Lower bounds from smaller clusters, for t t p̄ μ⁻

Four point charges move in continuous three-dimensional space, with H = Σ pᵢ²/2mᵢ + Σᵢ<ⱼ qᵢqⱼ/rᵢⱼ and ħ = 1. Particles 1 to 4 are t, t, p̄, μ⁻, with charges +1, +1, −1, −1 and masses 26.58, 26.58, 8.88, 1 in muon masses, so that energies are in muonic hartree. Only Coulomb forces act, and nothing decays. E is the bottom of the spectrum, at zero total momentum, with identical particles symmetric in space. Labels such as 13 name groups of particles. Bound E by splitting H.

Bounds are rounded outwards (lower ones down, upper ones up), with each ν in the sums over pairs rounded down. Gaps, and percentages of them, come from the printed numbers.

If H is split into pieces, E is at least the sum of their ground energies. An attraction −g/r with kinetic energy νk²/2, where the momentum k is conjugate to the separation, has the ground energy −g²/(2ν). An isolated pair has ν = 1/mᵢ + 1/mⱼ:
attracting pairs | g | ν | energy alone
13, 23 | 1 | 1/26.58 + 1/8.88 | −3.328
14, 24 | 1 | 1/26.58 + 1 | −0.4819

Drop the repulsions (12, 34) and divide each particle's kinetic energy equally among its attractions. Rounded down, the pairs get ν₁₃ = ν₂₃ = 0.07511; ν₁₄ = ν₂₄ = 0.5188, so E ≥ −½[2 × 1/0.07511 + 2 × 1/0.5188] ≥ −15.242. Better, particle 1 gives all to 13; 2 gives all to 23; 3 gives 0.5 to 13 and 0.5 to 23; 4 gives 0.5 to 14 and 0.5 to 24. Then ν₁₃ = ν₂₃ = 0.09392; ν₁₄ = ν₂₄ = 0.5, and E ≥ −½[2 × 1/0.09392 + 2 × 1/0.5] ≥ −12.648.

At zero total momentum p₁ can be eliminated, and any combination Σcₙpₙ with cⱼ − cᵢ = 1 (and c₁ = 0) is conjugate to the separation of i and j. A semidefinite program picks
k₁₃ = 0.546p₂ + p₃ + 0.352p₄, ν₁₃ = 0.1243
k₁₄ = 0.031p₂ + 0.02p₃ + p₄, ν₁₄ = 0.524
k₂₃ = −0.546p₂ + 0.454p₃ − 0.194p₄, ν₂₃ = 0.1243
k₂₄ = −0.031p₂ − 0.011p₃ + 0.969p₄, ν₂₄ = 0.524
To three decimals, Σνk² is 0.075p₂² + 0.15p₃² + 1.036p₄² + 0.075p₂·p₃ + 0.075p₂·p₄ + 0.075p₃·p₄, and twice the kinetic energy is 0.075p₂² + 0.15p₃² + 1.038p₄² + 0.075p₂·p₃ + 0.075p₂·p₄ + 0.075p₃·p₄. Unrounded, the latter minus the former is positive semidefinite. So E ≥ −½[2 × 1/0.1243 + 2 × 1/0.524] ≥ −9.954.

A triple can also keep part of a repulsion. Each takes a positive part of the kinetic form, which fixes its three ν (rounded here, with their shares of the isolated values; the rest of each is spent in triples that lack that pair). Its energy is at least inf (hφ)/φ for its Hamiltonian h and any φ > 0 (Barta). Here log φ is a polynomial of 255 terms in compactified distances, and Bernstein expansions verify the infimum. With optimized shares:
134 (and likewise 234): potential −0.18/r₁₃ − 0.72/r₁₄ + 0.5/r₃₄, with ν₁₃ = 0.02888 (19%), ν₁₄ = 0.39963 (39%), ν₃₄ = 0.28520 (26%). Its pair 14 alone would have −0.6486, and the triple is above −0.6620.
123: potential −0.82/r₁₃ − 0.82/r₂₃ + 0.94/r₁₂, with ν₁₃ = 0.1210 (81%), ν₂₃ = 0.1210 (81%), ν₁₂ = 0.0209 (28%). Its pair 13 alone would have −2.779, and the triple is above −2.8027.
124: potential −0.28/r₁₄ − 0.28/r₂₄ + 0.06/r₁₂, with ν₁₄ = 0.3536 (34%), ν₂₄ = 0.3536 (34%), ν₁₂ < 0.0001. Its pair 14 alone would have −0.1109, and the triple is above −0.2922.
So E ≥ −2 × 0.6620 − 2.8027 − 0.2922 ≥ −4.419.

Alternatively, keep all six forces. At each distance R of its nuclei, a hydrogen molecule's electrons lie above the clamped curve W(R), which includes 1/R and is bounded below separately. Let −ε(s) be the resulting lower bound on the nuclear motion sk²/2 + W, so that ε(0) = 1.1746. Let 3 and 4 play the molecule's electrons, with an inverse mass of at least a = 0.1126, and keep only the relative motion of 1 and 2, whose inverse masses, rounded down, add up to ν = 0.07524. Scaling gives s = ν/a ≥ 0.66, and E ≥ −ε/a = −1.0118/0.1126 ≥ −8.986. Better, give a share θ of the whole potential to this molecule, with a = 0.1126, and the rest to a second, of opposite charges, in which 1 and 2 play the electrons, with inverse mass b = 0.03536. What is left lets the nuclei vibrate with s = (0.07524 − 2b)/a ≥ 0.04 and (1.1126 − 2a)/b ≥ 25. So E ≥ −1.1181θ²/a − 1.0118(1 − θ)²/b, whose maximum, near θ = 0.742, is at least −7.372. The value ε = 1.0118 isn't set by the well, but is all that is proved about W beyond R = 170.

From above, 200 correlated Gaussians give E ≤ −4.039, in ball arithmetic. Relative to that energy:
pieces | E ≥ | gap | seconds
pairs, equal shares | −15.242 | 277% | –
pairs, tuned shares | −12.648 | 213% | –
pairs, mixed momenta | −9.954 | 146% | 0.04
triples | −4.419 | 9.4% | 93
one hydrogen molecule | −8.986 | 122% | –
two hydrogen molecules | −7.372 | 83% | –
Thus −4.419 ≤ E ≤ −4.039, from the row for triples. Triples close 94% of the gap that pairs leave.

The rest is uncertified. The triples' own trial energies add up to −4.359, so up to about 16% of their gap comes from bounding them, and the rest from the splitting. With the repulsions dropped, the best triples would give about −9.61. In the Gaussian state the repulsion is 2.33 (12) and 0.887 (34), or 54% of the pairs' gap of 5.915. Each triple's mean in that state exceeds its bound. The last column is the loss, relative to |E|, of the best splitting without that triple and its copies.
triple | mean | excess, over all copies | loss without it
134 (×2) | −0.5397 | 0.2446 | 22%
123 | −2.7456 | 0.0571 | 94%
124 | −0.2146 | 0.0776 | 2.1%

The relaxations' optimal ⟨1/r⟩, beside the Gaussian state's:
pairs | coupling | pairs' optimum | triples' optimum | Gaussians
12 | +1 | dropped | 1.2 | 2.33
13, 23 | −1 | 8.05 | 4.1 | 4.71
14, 24 | −1 | 1.91 | 1.1 | 0.933
34 | +1 | dropped | 0.50 | 0.887